XY network of six spins with a mode that stretches one bond and shortens another

With Pauli matrices X, Y, Z, and no cut-off on the quanta, whose energy is the unit,
H = h + a†a + gV(a + a†), g = 0.3,
h = X₁X₂ + Y₁Y₂ + X₁X₃ + Y₁Y₃ + X₁X₆ + Y₁Y₆ + X₂X₃ + Y₂Y₃ + X₂X₄ + Y₂Y₄ + X₂X₆ + Y₂Y₆ + X₃X₄ + Y₃Y₄ + X₃X₅ + Y₃Y₅ + X₄X₅ + Y₄Y₅ + X₅X₆ + Y₅Y₆,
V = −X₃X₄ − Y₃Y₄ + X₅X₆ + Y₅Y₆.
Enclose the lowest energy E.

Bounds are rounded outwards (lower ones down, upper ones up). Gaps come from the printed numbers.

h has the lowest level −8.491. With |A|² = A†A, dropping |a + gV|² leaves h − 0.09V² ≥ −9.003, where
V² = 4 − 2(Z₃Z₄ + Z₅Z₆) − 2(X₃X₄X₅X₆ + X₃X₄Y₅Y₆ + Y₃Y₄X₅X₆ + Y₃Y₄Y₅Y₆).
The bound ignores the commutators
C = [h, V] = −2i(X₁Z₃Y₄ − Y₁Z₃X₄ − X₁Y₅Z₆ + Y₁X₅Z₆ + X₂Y₃Z₄ + X₂Z₃Y₄ − Y₂X₃Z₄ − Y₂Z₃X₄ − X₂Y₅Z₆ + Y₂X₅Z₆ − X₃Z₄Y₅ + Y₃Z₄X₅ − Z₃X₄Y₅ + Z₃Y₄X₅ − X₃Z₅Y₆ + Y₃Z₅X₆ − X₄Z₅Y₆ + Y₄Z₅X₆),
D = [V, C] = −4(X₁X₃ + Y₁Y₃ + X₁X₆ + Y₁Y₆ + X₂X₃ + Y₂Y₃ + X₂X₄ + Y₂Y₄ + X₂X₆ + Y₂Y₆) − 8(X₃X₅ + Y₃Y₅ + X₄X₅ + Y₄Y₅) − 8(X₃Z₄Z₅X₆ + Y₃Z₄Z₅Y₆ + Z₃X₄Z₅X₆ + Z₃Y₄Z₅Y₆),
C†C = 72 + 16(X₁X₂ + Y₁Y₂ + X₂X₅ + Y₂Y₅) − 8(Z₁Z₄ − X₁X₅ − Y₁Y₅ + Z₁Z₅ + Z₂Z₃ + Z₂Z₄ + Z₂Z₅ + Z₃Z₅ + Z₃Z₆ + Z₄Z₅ + Z₄Z₆) + 24(X₃X₄ + Y₃Y₄) + 8(X₁X₂X₃X₄ + X₁Y₂Y₃X₄ + Y₁X₂X₃Y₄ + Y₁Y₂Y₃Y₄ + X₁X₃X₄X₅ + X₁Y₃X₄Y₅ + Y₁X₃Y₄X₅ + Y₁Y₃Y₄Y₅ + X₁X₃Z₄Z₆ + X₁Z₃X₄Z₆ + Y₁Y₃Z₄Z₆ + Y₁Z₃Y₄Z₆ + X₁X₃X₅X₆ + X₁Y₃X₅Y₆ + X₁Z₃Z₅X₆ + Y₁X₃Y₅X₆ + Y₁Y₃Y₅Y₆ + Y₁Z₃Z₅Y₆ + X₁X₄X₅X₆ + X₁Y₄X₅Y₆ + Y₁X₄Y₅X₆ + Y₁Y₄Y₅Y₆ + X₂X₃Y₄Y₅ + X₂Y₃X₄Y₅ + Y₂X₃Y₄X₅ + Y₂Y₃X₄X₅ + X₂X₃Z₄Z₆ + X₂Z₃X₄Z₆ + Y₂Y₃Z₄Z₆ + Y₂Z₃Y₄Z₆ + X₂X₃X₅X₆ + X₂Y₃X₅Y₆ + X₂Z₃Z₅X₆ + Y₂X₃Y₅X₆ + Y₂Y₃Y₅Y₆ + Y₂Z₃Z₅Y₆ + X₂X₄X₅X₆ + X₂Y₄X₅Y₆ + X₂Z₄Z₅X₆ + Y₂X₄Y₅X₆ + Y₂Y₄Y₅Y₆ + Y₂Z₄Z₅Y₆ − X₃Y₄X₅Y₆ − X₃Y₄Y₅X₆ − X₃Z₄X₅Z₆ − Y₃X₄X₅Y₆ − Y₃X₄Y₅X₆ − Y₃Z₄Y₅Z₆) + 16(X₂X₃X₄X₅ + Y₂Y₃Y₄Y₅ − X₃X₄X₅X₆ − Y₃Y₄Y₅Y₆ − Z₃X₄X₅Z₆ − Z₃Y₄Y₅Z₆ + Z₃Z₄X₅X₆ + Z₃Z₄Y₅Y₆) − 8(X₁X₂Y₃Z₄Y₅Z₆ − X₁Y₂X₃Z₄Y₅Z₆ − X₁Y₂Z₃X₄Y₅Z₆ − X₁Y₂Z₃Y₄X₅Z₆ − Y₁X₂Y₃Z₄X₅Z₆ − Y₁X₂Z₃X₄Y₅Z₆ − Y₁X₂Z₃Y₄X₅Z₆ + Y₁Y₂X₃Z₄X₅Z₆) − 16(X₁X₂Z₃Y₄Y₅Z₆ + Y₁Y₂Z₃X₄X₅Z₆).

Eigenstates have ⟨[H, Va]⟩ = ⟨(C − V)a − gV²⟩ = 0. Adding cg times this and its adjoint turns the square into |a + g(1 − c)V − gcC|², and leaves h − g²[(1 + c²)V² − c(1 − c)D + c²C†C]. Its lowest level, a lower bound on E for any c, is at least −8.933 at c = 0.02, −8.907 at 0.03, −8.870 at 0.05, −8.876 at 0.1 and −9.022 at 0.15 (near the best of eleven values tried, 20 ms in all). For c = 0.05 the operator is
h − 0.090225V² + 0.004275D − 0.000225C†C.

The adiabatic bound works with the coordinate q = (a + a†)/2 instead. The zero-point energy of an oscillator of frequency κ gives a†a ≥ (1 − κ²)q² − (1 − κ)/2, and what is left can be minimized at each q. The lowest level of h + 0.6qV is concave in q, so it lies above its chords, and its slope is at most 2.4 in size. At q = −1.4, −1.2, …, 1.4 it is at least −7.336, −7.451, −7.588, −7.742, −7.911, −8.093, −8.287, −8.491, −8.706, −8.929, −9.16, −9.4, −9.646, −9.899, −10.158. With κ = 0.45 the worst piece is −8.44 − 1.2q + 0.7975q² − 0.275, at q ≈ 0.752, so E ≥ −9.167. A finer and wider grid gives −9.166 at κ = 0.45, and a coherent state at q = 0.6 gives E ≤ −8.799.

Ritz gives −8.740 with 1 quantum, −8.805 with 2 and −8.82124 with 4. From below, E ≥ x if every 64×64 pivot Fₙ = h + n − x − (n + 1)g²VFₙ₊₁⁻¹V is positive, where a completed square shows Fₙ ≥ n/2 for large n. With that and Ritz at 18 quanta, E is in [−8.8215727, −8.8215726] (70 ms). Relative to the shift from h's level (≈ 0.331) the gaps are 55% (square), 15% (commutator) and 104% (adiabatic).

uncertified means | h | V² | D | C†C
lowest level at c = 0 | −8.46 | 6.01 | 44.86 | 251.36
at c = 0.05 | −8.46 | 5.95 | 44.08 | 249.90
Ritz state, with ⟨a†a⟩ ≈ 0.34 | −8.44 | 5.97 | 43.78 | 254.29

As g varies, with the lower bounds on the left:
g | square | commutator (c) | adiabatic (κ) | E | coherent state
0.075 | −8.522 | −8.514 (0.05) | −8.630 (0.85) | [−8.510, −8.509] | −8.508
0.15 | −8.614 | −8.581 (0.05) | −8.784 (0.7) | [−8.568, −8.567] | −8.561
0.225 | −8.772 | −8.698 (0.05) | −8.959 (0.6) | [−8.670, −8.669] | −8.655
0.3 | −9.003 | −8.870 (0.05) | −9.166 (0.45) | [−8.822, −8.821] | −8.799
0.45 | −9.724 | −9.420 (0.05) | −9.732 (0.2) | [−9.329, −9.328] | −9.289
0.6 | −10.892 | −10.359 (0.05) | −10.650 (0.1) | [−10.232, −10.231] | −10.176